A gap from dropping squares of the density: one C–C π bond and three empty orbitals of lithium acetylide

Lithium acetylide (C₂HLi, SMILES [Li]C#C, with its heavy atoms numbered from the left). It lies along z. Bond lengths in Å: C2–C3 1.21. We keep 2 electrons in 5 localized RHF/def2-SVP orbitals, and freeze the other 14. Filled in the mean field: 1 = πy(C2–C3). Empty: 2 = sp(Li), 3 = px(Li), 4 = py(Li), 5 = πy*(C2–C3).
H = Σ h_pq E_pq + ½ Σ (pq|rs) (E_pq E_rs − δ_qr E_ps), where E_pq = a†_p↑ a_q↑ + a†_p↓ a_q↓. It is defined by these rounded integrals, in millihartree, with h_pq = h_qp and (pq|rs) = (qp|rs) = (rs|pq). Any others are small, and are set to zero.
h11 = −782, h22 = −241, h33 = −226, h44 = −225, h55 = −413, h14 = 49, h15 = 4, h45 = −55
(11|11) = 459, (11|22) = 139, (11|33) = 183, (11|44) = 188, (11|55) = 474, (22|22) = 299, (22|33) = 235, (22|44) = 235, (22|55) = 143, (33|33) = 263, (33|44) = 231, (33|55) = 191, (44|44) = 263, (44|55) = 195, (55|55) = 523
(13|13) = 1, (14|14) = 12, (15|15) = 130, (23|23) = 35, (24|24) = 35, (34|34) = 16, (35|35) = 1, (45|45) = 7
(11|14) = −49, (11|15) = −4, (22|14) = 11, (22|15) = 20, (22|45) = −5, (33|14) = 6, (33|15) = 28, (33|45) = −3, (44|14) = 10, (44|15) = 30, (44|45) = −4, (55|14) = −53, (55|15) = 14, (55|45) = −4
(12|24) = 2, (13|34) = 2, (14|15) = 5, (14|45) = 1, (15|45) = −26, (24|25) = −3

The aim is a proved window on the lowest singlet level of one symmetry, with a gap that comes from an operator below H whose levels can be written down. The exact low levels and their states were computed first, by diagonalization. No proof relies on them, but they were used to pose the problem, and help to choose the symmetry, where to start, which bounds to try or keep and when to stop. A ket such as |u00d0⟩ is the normalized, spin-adapted configuration with those occupations n1, n2, …, where u and d are single electrons that raise and lower the running spin by ½ (Condon–Shortley phases, creators in orbital order). Numbers are shown rounded, so 0.00 need not be exactly zero, and bounds are rounded outwards. Any number whose inputs aren't all shown comes from unrounded values, and a list of the lowest or largest may stop within a tie.

Setting up
Every term of H conserves the parity of n2 and of n3. E₁ ≤ E₂ ≤ … are the levels of H on the 8 singlet configurations of 2 electrons with n2 even and n3 even.
Measure energies from ⟨20000|H|20000⟩ = 2h11 + (11|11) = −2·782 + 459 = −1105. The mean field of |20000⟩, F_pq = h_pq + Σ_r n_r [(pq|rr) − ½(pr|rq)], has F11 = −323, F22 = 37, F33 = 139, F44 = 139, F55 = 405 and F45 = −60.
The lowest diagonal energies:
  |20000⟩ at 0
  ⟨u00d0|H|u00d0⟩ = F44 − F11 − (11|44) + 2(14|14) = 139 + 323 − 188 + 2·12 = 298 (πy → py(Li))
  ⟨u000d|H|u000d⟩ = F55 − F11 − (11|55) + 2(15|15) = 405 + 323 − 474 + 2·130 = 514 (πy → πy*)
  ⟨000ud|H|000ud⟩ = F44 + F55 − 2F11 + (11|11) − 2(11|44) − 2(11|55) + (44|55) + (14|14) + (15|15) + (45|45) = 139 + 405 + 2·323 + 459 − 2·188 − 2·474 + 195 + 12 + 130 + 7 = 669 (πy² → py(Li) πy*)
  |00002⟩ at 802, |00200⟩ at 916

A trial state for E₁
Let ψ be the normalized lowest state in a trial space of selected configurations, with the mean μ (an upper bound), the residual r = (H − μ)ψ and the variance σ² = |r|². Select |20000⟩. Then μ = 0.0 and σ² = 17100. Adding a configuration f, with residual r and Δ = H_ff − μ, should lower μ by the second-order gain √(Δ²/4 + r²) − Δ/2 ≈ r²/Δ. Each addition cancels its share of σ², but brings new residuals.
Candidates to add:
  |00002⟩ (πy² → πy*²): r = 130, Δ = 802, gain 21, share 99%
Add it. Then μ = −20.5 and σ² = 566. If the first level is E and the second is at least β > μ, then ⟨(H − E)(H − β)⟩ ≥ 0 gives Temple's bound E ≥ μ − σ²/(β − μ), whose last term is the loss.

Dropping every square
For any occupations ν, put ρ_pp = n_p − ν_p and, for p < q, ρ_pq = E_pq + E_qp. With a and b running over these pairs, H = c + Σ u_a ρ_a + W, where W = ½ Σ (a|b) ρ_a ρ_b and u_pq = h_pq + Σ_r [ν_r (pq|rr) − ½(pr|rq)]. Any part of W with a positive definite matrix is a sum of squares and can be dropped, as in Onsager's argument.
Take ν from |20000⟩, so that u_pq = F_pq + ½ Σ_r (ν_r − 1)(pr|rq):
  u11 = −323 + ½(459 − 1 − 12 − 130) = −165
  u22 = 37 + ½(−299 − 35 − 35) = −147.5
  u33 = 139 + ½(1 − 35 − 263 − 16 − 1) = −18
  u44 = 139 + ½(12 − 35 − 16 − 263 − 7) = −15.5
  u55 = 405 + ½(130 − 1 − 7 − 523) = 204.5
  u14 = −18.5, u15 = −9.5, u45 = −52
There W has the mean ½ Σ (pq|pq)⟨ρ_pq²⟩ = 1 + 12 + 130 = 143, so c = −143. The rounded matrix (a|b) is positive definite, by an exact check, once 0.5 is added to each (pq|pq) with p < q. As ρ_pq² ≤ 4, this shows that W ≥ −½·0.5·4·10 = −10. That leaves the one-electron operator 177 + Σ u_pq E_pq. Rotating the orbitals within each symmetry to diagonalize u turns its diagonal into −167.9, −147.5, −18.0, −24.3 and 216.2. The lowest fillings in this sector:
  20000, one singlet: 177 − 2·167.95 = −158.9
  02000, one singlet: −158.9 + 2·167.95 − 2·147.5 = −118.0
  10010, one singlet: −158.9 + 167.95 − 24.29 = −15.2
So E₁ ≥ −159 and E₂ ≥ −118. With β = −118, which isn't above μ, there's no bound yet.

Keeping the Coulomb terms
For a diagonal bound, keep back C = ½κ Σ (pp|qq) ρ_pp ρ_qq − ½η Σ ρ_pp² from W, and borrow ½ε ρ_pq² for each p < q, with ε large enough that the rest is positive definite given Σ ρ_pp = 0. Since ρ_pq is at most m = 2 − |n_p + n_q − 2| in size, H is at least the diagonal B = c + Σ u_pp ρ_pp + C − Σ |u_pq| m − ½ε Σ m². Scan 21 pairs of κ and η. With β for level 2 of B, these rows have the best pair and some others:
  κ = 0 and η = 0: ε = 0.5, β = −112
  κ = 0.5 and η = 0: ε = 9.5, β = −53
  κ = 0.5 and η = 5: ε = 8.5, β = −53
  κ = 0.5 and η = 10: ε = 7.5, β = −53
  κ = 0.5 and η = 20: ε = 6.5, β = −58
  κ = 0.5 and η = 40: ε = 5, β = −70.5
  κ = 0.8 and η = 0: ε = 44, β = −174
With κ = 0.5 and η = 0, an exact check allows ε = 9.5, and B is lowest in this sector for these occupations:
  20000, one singlet: −143 + 0 + 0 − 56 − 76 = −275
  10010, one singlet: −143 + 149.5 + 86.5 − 98.5 − 47.5 = −53
  10001, one singlet: −143 + 369.5 + 8.5 − 89.5 − 47.5 = 98
So E₁ ≥ −275 and E₂ ≥ −53. With β = −53, which isn't above μ, there's no bound yet.

Giving the squares back to the lowest configurations
On |20000⟩, |u00d0⟩ and |u000d⟩, B is −275, −53 and 98, whereas H_ff is 0, 298 and 514. On the rest, B ≥ 284. Of five such sets of lowest configurations that were tried, this one best combines a wide gap with a small matrix.
Let i and j run over a model space, and on the span of the other configurations let H be at least a diagonal matrix with entries b_f > e. Completing the square in their amplitudes folds them into the effective Hamiltonian M_ij = H_ij − Σ_f H_if H_fj/(b_f − e) (Löwdin's partitioning). As H − e has no more negative eigenvalues than M − e, and M falls as e rises, level k is at least the lesser of e and M's k-th eigenvalue.
Fold into |20000⟩, |u00d0⟩ and |u000d⟩, with b_f = B_f and e = 195. This e is a round value near the best one, which was found numerically. The largest terms:
  |02000⟩: couplings 0, 2.8, 0; H_ff = 922, b_f − e = 101
  |00200⟩: couplings 1, 2.8, 0; H_ff = 916, b_f − e = 236
  |00020⟩: couplings 12, 83, 1.4; H_ff = 918, b_f − e = 90
  |000ud⟩: couplings 7.1, 35, −30; H_ff = 669, b_f − e = 92.5
  |00002⟩: couplings 130, −37, 25; H_ff = 802, b_f − e = 236
Then:
  M11 = 0 − 130²/236 − 12²/90 − 7.1²/92.5 − … = −74
  M22 = 298 − 83²/90 − 35²/92.5 − 37²/236 − … = 202
  M33 = 514 − 30²/92.5 − 25²/236 − 1.4²/90 = 502
  M23 = −50 + 35·30/92.5 + 37·25/236 − 83·1.4/90 = −36
  M13 = 0 − 130·25/236 + 7.1·30/92.5 − 12·1.4/90 = −12
M's lower triangle:
  |20000⟩: −74
  |u00d0⟩: 6, 201.6
  |u000d⟩: −12, −36, 501.5
Its eigenvalues are −74, 197 and 506. So E₂ ≥ 195. With β = 195, E₁ ≥ −20.546 − 566/215.5 = −23.18.
Keeping squares within bonds was also tried, and gives β = −129 (computed), so it isn't used.

Improving the trial state for E₁
Candidates to add:
  |u00d0⟩: r = 0.156·36.8 = 5.7, Δ = 319, gain 0.10, share 6%
  |u000d⟩: r = −0.16·25 = −4.0, Δ = 535, gain 0.030, share 3%
  |00020⟩ (πy² → py(Li)²): r = 0.988·12 − 0.156·7 = 10.76, Δ = 939, gain 0.12, share 20.5%
  |000ud⟩: r = 0.16·83 + 0.988·7.1 = 20, Δ = 690, gain 0.58, share 71%
Add |00020⟩ and |000ud⟩, the best two of these for the window. Then μ = −21.320 and σ² = 23.1. So E₁ ≥ −21.3196 − 23.1/216 = −21.427.

Result
So E₁ lies in [−21.427, −21.319], a window of 0.108. Diagonalization gives E₁ = −21.3742 and E₂ = 272 (computed).
Temple's loss with each β, for the states with σ² = 566 and 23.1:
  no squares kept, β = −118: no bound
  Coulomb terms, β = −53: no bound
  folding, β = 195: 2.6 and 0.11
  the exact E₂, β = 272: 1.9 and 0.079

A second case: one C–C π bond and one Li–C σ bond of lithium acetylide with its Li–C2–C3 angle at 145°

Lithium acetylide (C₂HLi, SMILES [Li]C#C, with its heavy atoms numbered from the left), with its Li–C2–C3 angle set to 145°. Bond lengths in Å: Li–C2 1.84; C2–C3 1.21. We keep 4 electrons in 4 localized RHF/6-31G orbitals, and freeze the other 12. Filled in the mean field: 1 = σ(Li–C2), 2 = π(C2–C3). Empty: 3 = σ*(Li–C2), 4 = π*(C2–C3).
Now H has these integrals:
h11 = −1753, h22 = −1504, h33 = −836, h44 = −1237, h13 = 239, h24 = −204
(11|11) = 591, (11|22) = 376, (11|33) = 334, (11|44) = 434, (22|22) = 454, (22|33) = 252, (22|44) = 472, (33|33) = 244, (33|44) = 273, (44|44) = 520
(12|12) = 28, (13|13) = 61, (14|14) = 49, (23|23) = 8, (24|24) = 134, (34|34) = 10
(11|13) = −122, (11|24) = 122, (22|13) = −60, (22|24) = −6, (33|13) = −41, (33|24) = 51, (44|13) = −85, (44|24) = 16
(12|14) = 34, (12|23) = −3, (12|34) = −12, (13|24) = −40, (14|23) = −6, (14|34) = −17, (23|34) = 6

The aim is a proved window on the lowest singlet level of one symmetry, with a gap that comes from an operator below H whose levels can be written down. Again the exact levels and states were used to pose the problem, and help to choose the symmetry, where to start, which bounds to try or keep and when to stop.

Setting up
Every term of H conserves the parity of n2 + n4. E₁ ≤ E₂ ≤ … are the levels of H on the 12 singlet configurations of 4 electrons with n2 + n4 even.
Measure energies from ⟨2200|H|2200⟩ = 2h11 + 2h22 + (11|11) + (22|22) + 4(11|22) − 2(12|12) = −2·1753 − 2·1504 + 591 + 454 + 4·376 − 2·28 = −4021. The mean field of |2200⟩ has F11 = −438, F22 = −326, F33 = 267 and F44 = 392.
The lowest diagonal energies:
  |2200⟩ at 0
  ⟨u2d0|H|u2d0⟩ = F33 − F11 − (11|33) + 2(13|13) = 267 + 438 − 334 + 2·61 = 493 (σ → σ*)
  ⟨2u0d|H|2u0d⟩ = F44 − F22 − (22|44) + 2(24|24) = 392 + 326 − 472 + 2·134 = 514 (π → π*)
  |udud⟩ at 744, |2002⟩ at 790

A trial state for E₁
Select |2200⟩. Then μ = 0.0 and σ² = 29700.
Candidates to add:
  |2002⟩ (π² → π*²): r = 134, Δ = 790, gain 22, share 60%
  |uudd⟩ (σ π → σ* π*): r = 59, Δ = 920, gain 3.8, share 12%
  |udud⟩: r = 46, Δ = 744, gain 2.8, share 7%
  |0220⟩ (σ² → σ*²): r = 61, Δ = 1031, gain 3.6, share 13%
Add |2002⟩, |udud⟩ and |0220⟩, the best three of these for μ. Then μ = −27.8 and σ² = 4070. Choosing by gain gives μ = −27.5, σ² = 3930.

Dropping every square
Take ν from |2200⟩, so that u_pq = F_pq + ½ Σ_r (ν_r − 1)(pr|rq):
  u11 = −438 + ½(591 + 28 − 61 − 49) = −183.5
  u22 = −326 + ½(28 + 454 − 8 − 134) = −156
  u33 = 267 + ½(61 + 8 − 244 − 10) = 174.5
  u44 = 392 + ½(49 + 134 − 10 − 520) = 218.5
  u13 = 0 + ½(−122 − 3 + 41 + 17) = −33.5
  u24 = 3
There W has the mean ½ Σ (pq|pq)⟨ρ_pq²⟩ = 61 + 49 + 8 + 134 = 252, so c = −252. The matrix (a|b) is positive definite, by an exact check, so W ≥ 0. That leaves the one-electron operator 427 + Σ u_pq E_pq. Rotating the orbitals within each symmetry to diagonalize u turns its diagonal into −186.6, −156.0, 177.6 and 218.5. The lowest fillings in this sector:
  2200, one singlet: 427 − 2·186.61 − 2·156.02 = −258.3
  1210, one singlet: −258.26 + 186.61 + 177.6 = 105.95
  2101, one singlet: −258.26 + 156.0 + 218.52 = 116.3
So E₁ ≥ −259 and E₂ ≥ 105. With β = 105, E₁ ≥ −27.8 − 4070/133 = −58.5.

Keeping squares within bonds
To keep more, split the orbitals into pieces, and keep back from W some squares within single pieces. Borrow ½ε ρ_pq² for each pair across pieces, with ε the least whole number that makes the rest positive definite given Σ ρ_pp = 0. For such a pair u ρ_pq − ½ε ρ_pq² ≥ −(|u| + ε) m, where m can be n_p + n_q, 2 or 4 − n_p − n_q, and we take these for ν_p + ν_q below, at and above 2. What remains is a sum of independent pieces, whose levels add.
The pieces are (1,3) and (2,4). With nothing kept, ε = 0 and level 2 is β = 75, with three electrons in (1,3) and one electron in (2,4). Each round scans a grid of multiples for each square, and a grid of changes to all of them at once. Each row is the best of one scan.
Changing these multiples of squares, with any others as they were (a negative one is borrowed):
  15(ρ13 + 0.7(ρ33 − ρ11))²: ε = 0, β = 101
  30(ρ24 + 0.1(ρ44 − ρ22))²: ε = 0, β = 105
  50(ρ11 + ρ33)²: ε = 0, β = 106
  10(ρ13 + 0.7(ρ33 − ρ11))², 10(ρ24 + 0.1(ρ44 − ρ22))² and 50(ρ11 + ρ33)²: ε = 0, β = 153
Keep 10(ρ13 + 0.7(ρ33 − ρ11))², 10(ρ24 + 0.1(ρ44 − ρ22))² and 50(ρ11 + ρ33)². Level 2 then has three electrons in (1,3) and one electron in (2,4). Another round finds nothing worth keeping.
Keeping 10(ρ13 + 0.7(ρ33 − ρ11))² + 10(ρ24 + 0.1(ρ44 − ρ22))² + 50(ρ11 + ρ33)², an exact check allows ε = 0. The pairs across pieces take c to −252 and the u_pp to −183.5, −156, 174.5 and 218.5. Each piece's levels, for 0, 1, 2, … electrons:
  (1,3): 587; 248, 646; singlets 18, 419, 815 and triplet 378; 239, 637; 569
  (2,4): 312; 166, 542; singlets 19, 415, 772 and triplet 375; 228, 604; 437
The lowest sums that can be a singlet:
  nothing excited: −252 + 17.55 + 19.35 = −215.1
  three electrons in (1,3) and one electron in (2,4): −252 + 239.3 + 166 = 153.3
  the second singlet of (2,4): −252 + 17.6 + 414.5 = 180.1
So E₁ ≥ −216 and E₂ ≥ 153. With β = 153, E₁ ≥ −27.8 − 4070/180.8 = −50.4.

Keeping the Coulomb terms
Scan 21 pairs of κ and η. With β for level 2 of B, these rows have the best pair and some others:
  κ = 0 and η = 0: ε = 0, β = 33
  κ = 0.5 and η = 5: ε = 23, β = −86
  κ = 0.5 and η = 10: ε = 12, β = −25
  κ = 0.5 and η = 20: ε = 0, β = 37
  κ = 0.5 and η = 40: ε = 0, β = 17
  κ = 0.5 and η = 80: ε = 0, β = −23
  κ = 0.8 and η = 20: ε = 83.5, β = −585
  κ = 1 and η = 20: ε = 417.5, β = −4581
With κ = 0.5 and η = 20, an exact check allows ε = 0, and B is lowest in this sector for these occupations:
  2200, one singlet: −252 + 0 + 0 − 73 + 0 = −325
  2101, one singlet: −252 + 374.5 − 12.5 − 73 + 0 = 37
  1210, one singlet: −252 + 358 + 21.75 − 73 + 0 = 54.75
So E₁ ≥ −325 and E₂ ≥ 37. With β = 37, E₁ ≥ −27.8 − 4070/64.8 = −91.

Giving the squares back to the lowest configurations
On |2200⟩, |2u0d⟩ and |u2d0⟩, B is −325, 37 and 55, whereas H_ff is 0, 514 and 493. On the rest, B ≥ 373. Of five such sets of lowest configurations that were tried, this one best combines a wide gap with a small matrix.
Fold into |2200⟩, |2u0d⟩ and |u2d0⟩, with b_f = B_f and e = 290. This e is a round value near the best one, which was found numerically. The largest terms:
  |2002⟩: couplings 134, 31, 0; H_ff = 790, b_f − e = 84
  |uudd⟩: couplings 59, 13, 53; H_ff = 920, b_f − e = 108
  |udud⟩: couplings 46, 28, 70; H_ff = 744, b_f − e = 108
  |u0d2⟩: couplings 0, −74, 134; H_ff = 1228, b_f − e = 427
  |0220⟩: couplings 61, 0, 115; H_ff = 1031, b_f − e = 188
Then:
  M11 = 0 − 134²/84 − 59²/108 − 61²/188 − … = −291
  M22 = 514 − 74²/427 − 31²/84 − 61²/513 − … = 468
  M33 = 493 − 115²/188 − 70²/108 − 134²/427 − … = 298
  M13 = 0 − 61·115/188 − 46·70/108 − 59·53/108 + … = −93
  M12 = 0 − 134·31/84 − 46·28/108 − 59·13/108 + … = −63
M's lower triangle:
  |2200⟩: −291
  |2u0d⟩: −63, 468
  |u2d0⟩: −93, −63, 298
Its eigenvalues are −312, 297 and 490. So E₂ ≥ 290. With β = 290, E₁ ≥ −27.81 − 4070/318 = −40.7.

Improving the trial state for E₁
Candidates to add:
  |uudd⟩: r = 0.984·58.9 − 0.16·69.3 − 0.054·120 − 0.056·69 = 36.5, Δ = 948, gain 1.4, share 33%
  |0202⟩ (σ² → π*²): r = 0.984·49 − 0.16·28 + 0.054·18 − 0.056·10 = 44, Δ = 1161, gain 1.7, share 48%
  |0u2d⟩: r = 0.05587·161.22 + 0.05417·59.4 = 12.225, Δ = 1517.8, gain 0.0985, share 4%
  |0022⟩ (σ² π² → σ*² π*²): r = −0.16·61 − 0.056·134 − 0.054·46 = −19.7, Δ = 1739, gain 0.22, share 10%
Add |uudd⟩ and |0202⟩, the best two of these for the window. Then μ = −30.97 and σ² = 879. So E₁ ≥ −30.968 − 879/321 = −33.71. From here, aim for a window of at most 0.5 on E₁.
Candidates to add:
  |2u0d⟩: r = −4.86, Δ = 545, gain 0.043, share 3%
  |2020⟩: r = 6.14, Δ = 923, gain 0.041, share 4%
  |u2d0⟩: r = −10.7, Δ = 524, gain 0.22, share 13%
  |u0d2⟩: r = 5.9, Δ = 1259, gain 0.028, share 4%
  |0u2d⟩: r = 14.5, Δ = 1521, gain 0.14, share 24%
  |0022⟩: r = −21.4, Δ = 1742, gain 0.26, share 52%
This step's goal is to bring the window on E₁ below 0.46. Steps of fewer configurations were tried first, but the best of each size falls short of that. Add all but |2u0d⟩ and |2020⟩, the best four of these for the window. Then μ = −31.651 and σ² = 79.8. So E₁ ≥ −31.6509 − 79.8/322 = −31.899. Choosing by gain gives μ = −31.6595, σ² = 127.3, E₁ ≥ −32.056. Choosing by share gives μ = −31.613, σ² = 144, E₁ ≥ −32.061.

Result
The states that were shown but not kept give E₁ ≤ −31.659. So E₁ lies in [−31.899, −31.659], a window of 0.24. Diagonalization gives E₁ = −31.7730 and E₂ = 398 (computed).
Temple's loss with each β, for the states with σ² = 4070 and 79.8:
  no squares kept, β = 105: 31 and 0.58
  squares within bonds, β = 153: 23 and 0.43
  Coulomb terms, β = 37: 63 and 1.2
  folding, β = 290: 13 and 0.25
  the exact E₂, β = 398: 9.6 and 0.19